The Hartree–Fock weight in triplet cyclooctatetraene, from energy moments

Cyclooctatetraene, C₈H₈, is the planar ring CH–CH–CH–CH–CH–CH–CH–CH, numbered 1 to 8 in that order. The ring atoms lie on a circle in the yz plane, with z pointing from its centre to C1 and numbers increasing from +z towards +y, and outside bonds are radial. Its bonds, and their symmetric copies, are C1–C2 = 1.41 and C–H = 1.09 Å. Ĥ is the Coulomb Hamiltonian of 8 π electrons (48 more are frozen) in 8 orbitals: π₁² π₂² π₃² π₄¹ π₅¹ of Hartree–Fock (ROHF) in cc-pVDZ, and the 3 virtual π combinations closest to the STO-3G space. Its rounded integrals define a finite-basis problem, not the continuum one. Energies are in mEh, with totals counted from E(ROHF) = −307.506 Eh. The spin-averaged Fock levels are π₁ −481, π₂ −394, π₃ −394, π₄ −114, π₅ −114, π₆ 315, π₇ 315 and π₈ 462. Percentages are uncertified weights of vectors in excitations i → a of the ROHF determinant (only the largest are listed).

ψ is the lowest of 600 ³B₃g states (in D₂h), with energy E₀. Bound w = |⟨Φ|ψ⟩|², for the ROHF determinant Φ, from its Lanczos coefficients a_k (diagonal) and b_k, which encode its energy moments, and a sharp floor under the second level. Bounds are rounded outwards. Widths are taken from the printed bounds; other table entries, intermediate steps and diagnostics use unrounded values.

As exceptions, (V/D)², the share of the variance and the share of the slack come from the printed numbers.

The second ³B₃g level (59% π₁ → π₅), rounded down, is β = 101. A verified Cholesky factorization of Ĥ − β plus a rank-one term proves that only ψ lies below it (this step needs the whole matrix, and is not timed below). So w is Φ's whole weight below 101. These are the heaviest excitations in ψ, each with the norm V and mean energy D of its part of ĤΦ, and the first-order weight (V/D)² (all uncertified):
excitation | coupling V | energy D | (V/D)² | weight in ψ
π₃ → π₇ | 76 | 432 | 0.031 | 0.035
π₂ → π₆ | 76 | 432 | 0.031 | 0.035
π₁ → π₈ | 58 | 688 | 0.0071 | 0.014
π₂ π₃ → π₄ π₅ | 55 | 377 | 0.021 | 0.012
π₂ π₃ → π₆ π₇ | 43 | 966 | 0.0020 | 0.0051

Their V² make up 33% of the variance, b₁² = 243.06². With a₁ = 0, Cantelli's inequality gives w ≥ 101²/(101² + 243.06²) ≈ 0.147. Next, a₂ = 745.32, so the Ritz values are 372.66 ∓ √(372.66² + 243.06²) = −72.26 and 817.58. As E₀ is below the first, averaging (Ĥ − 817.58)² in Φ gives w ≤ (243.06² + 817.58²)/889.84² ≈ 0.919 (Gauss). For the other side, the pivots of the Lanczos matrix minus β start from d₁ = −101, with d₂ = 745.32 − 101 + 243.06²/101 = 1229.3. Closing the chain with a* = β + b₂²/d₂ = 101 + 405.84²/1229.3 = 235.0 makes β an eigenvalue, with the levels −135.5, 101 and 1014.8 (Gauss–Radau) and the lowest eigenvector (1, −0.5573, 0.6105). No spectrum with these moments has less weight below β (Chebyshev–Markov–Stieltjes), so w ≥ 1/(1 + 0.5573² + 0.6105²) ≈ 0.594.

Repeating this for 8 steps (1 ms to find a_k and b_k), the lowest levels also enclose E₀ (Lehmann, Ritz). The last column uses the uncertified w = 0.8416:
k | a_k | b_k | d_k | a* | E₀ ≥ | E₀ ≤ | w ≥ | w ≤ | width/(1 − w)
1 | 0 | 243 | −101 | −484 | −585.0 | 0 | 0.147 | 1 | 5.4
2 | 745 | 406 | 1229 | 235 | −135.5 | −72.2 | 0.594 | 0.919 | 2.1
3 | 1033 | 606 | 798 | 561 | −104.1 | −86.3 | 0.743 | 0.876 | 0.84
4 | 1385 | 529 | 823 | 441 | −95.4 | −91.1 | 0.809 | 0.851 | 0.27
5 | 1335 | 539 | 894 | 426 | −93.10 | −92.16 | 0.832 | 0.844 | 0.076
6 | 1907 | 699 | 1481 | 431 | −92.48 | −92.31 | 0.8396 | 0.8419 | 0.015
7 | 2028 | 670 | 1597 | 382 | −92.359 | −92.335 | 0.84130 | 0.84165 | 0.0022
8 | 1805 | 708 | 1423 | 453 | −92.3424 | −92.3382 | 0.841544 | 0.841608 | 0.00040

At k = 3, 74% of the slack is in the lower bound, whose spectrum puts 0.18 at 101. The true second level has no weight, and the heaviest excited levels have 0.10 at 291 (28% π₂ → π₆), 0.018 at 642 (12% π₄ π₅ → π₆ π₇) and 0.0084 at 789 (13% π₂ π₃ → π₆ π₇), uncertified. Lowering β to 4 or −54 would leave w ≥ 0.517 or 0.118. Knowing E₀ = −92.34 would give Eckart's w ≥ 101/193.34 ≈ 0.522, and Gordon's w ≤ 1/(1 + (92.34/243.06)²) ≈ 0.874, and then [0.788, 0.849] at k = 2, [0.825, 0.843] at k = 3 and [0.8379, 0.8418] at k = 4.